Cutting a C₂₄H₁₆ dianion with five hexagons into fragments: lower bounds in the Hubbard model

The neutral parent is C₂₄H₁₆, with the SMILES C=C1C2=CC=CC=C2C2=CC=CC3=C2C1=CC=C3C1=CC=CC=C1. Its 24 carbons, numbered in that order, have one π orbital each, and the 28 bonds are 1–2–…–24, 2–15, 3–8, 9–14, 13–18 and 19–24. The Hamiltonian is H = −t Σ hᵢⱼ + U Σ nᵢ↑nᵢ↓, where hᵢⱼ = Σσ (c†ᵢσ cⱼσ + h.c.) hops along a bond. Here t = 1 and U = 4, so energies are in units of t.

We bound E₀, the lowest energy of this finite lattice model with 26 π electrons, using interacting pieces of at most six atoms.

Bounds are rounded outwards (lower ones down, upper ones up). Gaps and percentages come from the printed numbers.

From above, the best determinant found, which breaks spin symmetry with |n↑ − n↓| up to 0.76, gives −6.605 and a matrix-product state of bond dimension 300 gives E₀ ≤ −10.146, with a hopping energy of −27.2. For a lower bound, put xᵢ = nᵢ − 1 and qᵢ = xᵢ²/2. Since Σxᵢ = 2, the on-site terms equal 4Σqᵢ + 4, and any multiple μ(Σxᵢ − 2) can be subtracted. If H is cut into pieces, E₀ is at least the sum of their lowest eigenvalues, each taken over all electron numbers N and spins S (Anderson's bound).

Start with the bonds. Each term is shared equally among those of the 28 pieces that contain it. Here μ = 2.4, which leaves a constant of 8.8. Like pieces share a row.

piece | how many | N, S | energy ≥
−h₁₂ + 4q₁ + (4/3)q₂ − 2.4x₁ − 0.8x₂ | 1 | 3, 1/2 | −1.276
−h₂₃ + (4/3)(q₂ + q₃) − 0.8(x₂ + x₃) | 9 | 2, 0 | −1.442
−h₃₄ + (4/3)q₃ + 2q₄ − 0.8x₃ − 1.2x₄ | 8 | 2, 0 | −1.350
−h₄₅ + 2(q₄ + q₅) − 1.2(x₄ + x₅) | 10 | 2, 0 | −1.237

So E₀ ≥ 8.8 − 1.276 − 9×1.442 − 8×1.350 − 10×1.237 = −28.624. The pieces' ground states disagree: ⟨q₂⟩ is 0.171 in {2, 3} but 0.217 in {1, 2} (the symmetry-averaged trial state has 0.151). Moving a little of a term to the piece where it contributes the higher energy raises the sum.

The next table tunes the shares, then adds a free-electron piece that spans the whole graph (its minimum is −Σ|one-electron levels|), and then lets overlapping pieces trade terms Sᵢ·Sⱼ, xᵢxⱼ and longer hops that cancel in the sum. Each entry has its own tuned μ. A piece that lies inside a larger one is dropped. A linking piece is a bond that those rings miss, with its neighbours if that makes at most six.

pieces | how many | atoms in each | equal | tuned | free piece | trades | gap/hopping energy | seconds
bonds | 28 | 2 | −28.53 | −28.34 | −20.15 | −20.15 | 37% | 2.3
stars (an atom and its neighbours) | 23 | 3–4 | −15.72 | −14.14 | −14.14 | −13.88 | 14% | 3.3
connected triples | 41 | 3 | −18.35 | −17.24 | −16.18 | −15.42 | 19% | 6.4
hexagons with linking pieces | 7 | 4–6 | −13.52 | −12.75 | −12.65 | −12.39 | 8.3% | 17
connected sets of four | 71 | 4 | −17.98 | −13.46 | −13.46 | −13.12 | 11% | 120
bonds with all their neighbours | 27 | 4–6 | −15.44 | −12.99 | −12.99 | −12.42 | 8.4% | 77

For the hexagons with linking pieces, the three steps remove 23%, 3% and 8% of the equal shares' gap.

Here is a whole certificate on the hexagons with linking pieces, with the shares from the column “free piece” rounded. Here μ = 1.25, which leaves a constant of 6.5. A piece's slack is its mean in the trial state less its bound.

piece | copies | N, S | energy ≥ | slack
−h₁₂ − 0.8h₂₃ − 0.75h₂,₁₅ + 4q₁ + 3.55q₂ + 0.8q₃ + 0.75q₁₅ − 1.25x₁ − x₂ − 0.2(x₃ + x₁₅) | 1 | 4, 1 | −1.734 | 0.284
−0.15(h₂₃ + h₂,₁₅) − 0.25h₃₈ − 0.5h₈₉ − 0.35h₉,₁₄ − 0.2h₁₄,₁₅ + 0.45q₂ + 0.65(q₃ + q₁₅) + 1.5q₈ + 1.85q₉ + 0.8q₁₄ − 0.25(x₂ + x₁₅) − 0.2(x₃ + x₁₄) − 0.45x₈ − 0.5x₉ | 1 | 7, 1/2 | −1.081 | 0.402
−0.95(h₃₄ + h₆₇) − 0.6h₃₈ − (h₄₅ + h₅₆) − 0.85h₇₈ + 2.55q₃ + 4(q₄ + q₅ + q₆ + q₇) + 2.5q₈ − 0.85x₃ − 1.25(x₄ + x₅ + x₆ + x₇) − 0.75x₈ | 1 | 6, 0 | −3.356 | 0.246
−0.75h₉,₁₀ − 0.4h₉,₁₄ − (h₁₀,₁₁ + h₁₁,₁₂) − 0.95h₁₂,₁₃ − 0.55h₁₃,₁₄ + 2.15q₉ + 4(q₁₀ + q₁₁ + q₁₂) + 2.3q₁₃ + 1.45q₁₄ − 0.65x₉ − 1.25(x₁₀ + x₁₁ + x₁₂) − 0.75x₁₃ − 0.4x₁₄ | 1 | 6, 0 | −2.990 | 0.357
−0.35h₁₃,₁₄ − 0.4h₁₃,₁₈ − 0.65h₁₄,₁₅ − 0.95h₁₅,₁₆ − h₁₆,₁₇ − 0.5h₁₇,₁₈ + 1.25q₁₃ + 1.75q₁₄ + 2.6q₁₅ + 4q₁₆ + 3.55q₁₇ + q₁₈ − 0.4x₁₃ − 0.65x₁₄ − 0.8x₁₅ − 1.25x₁₆ − 1.1x₁₇ − 0.5x₁₈ | 1 | 7, 1/2 | −2.579 | 0.383
−0.55h₁₃,₁₈ − 0.5h₁₇,₁₈ − h₁₈,₁₉ − 0.3(h₁₉,₂₀ + h₁₉,₂₄) + 0.45(q₁₃ + q₁₇) + 3q₁₈ + 2.35q₁₉ + 0.35(q₂₀ + q₂₄) − 0.1(x₁₃ + x₂₀ + x₂₄) − 0.15x₁₇ − 0.75x₁₈ − 0.65x₁₉ | 1 | 8, 0 | −1.849 | 0.372
−0.7(h₁₉,₂₀ + h₁₉,₂₄) − (h₂₀,₂₁ + h₂₁,₂₂ + h₂₂,₂₃ + h₂₃,₂₄) + 1.65q₁₉ + 3.65(q₂₀ + q₂₄) + 4(q₂₁ + q₂₂ + q₂₃) − 0.6x₁₉ − 1.15(x₂₀ + x₂₄) − 1.25(x₂₁ + x₂₂ + x₂₃) | 1 | 6, 0 | −3.417 | 0.081
−0.05(h₂₃ + h₃₄ + h₆₇ + h₁₂,₁₃ + h₁₃,₁₈ + h₁₅,₁₆) − 0.1(h₂,₁₅ + h₁₃,₁₄) − 0.15(h₃₈ + h₇₈ + h₁₄,₁₅) − 0.5h₈₉ − 0.25(h₉,₁₀ + h₉,₁₄) − 0.05x₈ − 0.1x₉ | 1 | free | −2.207 | 0.443

So E₀ ≥ 6.5 − 1.734 − 1.081 − 3.356 − 2.990 − 2.579 − 1.849 − 3.417 − 2.207 = −12.713. The slacks add up to 2.568, which is this certificate's gap up to rounding, and 17% of that lies in the free piece. The best entry in the table of all the cuts gives −12.39 ≤ E₀ ≤ −10.146.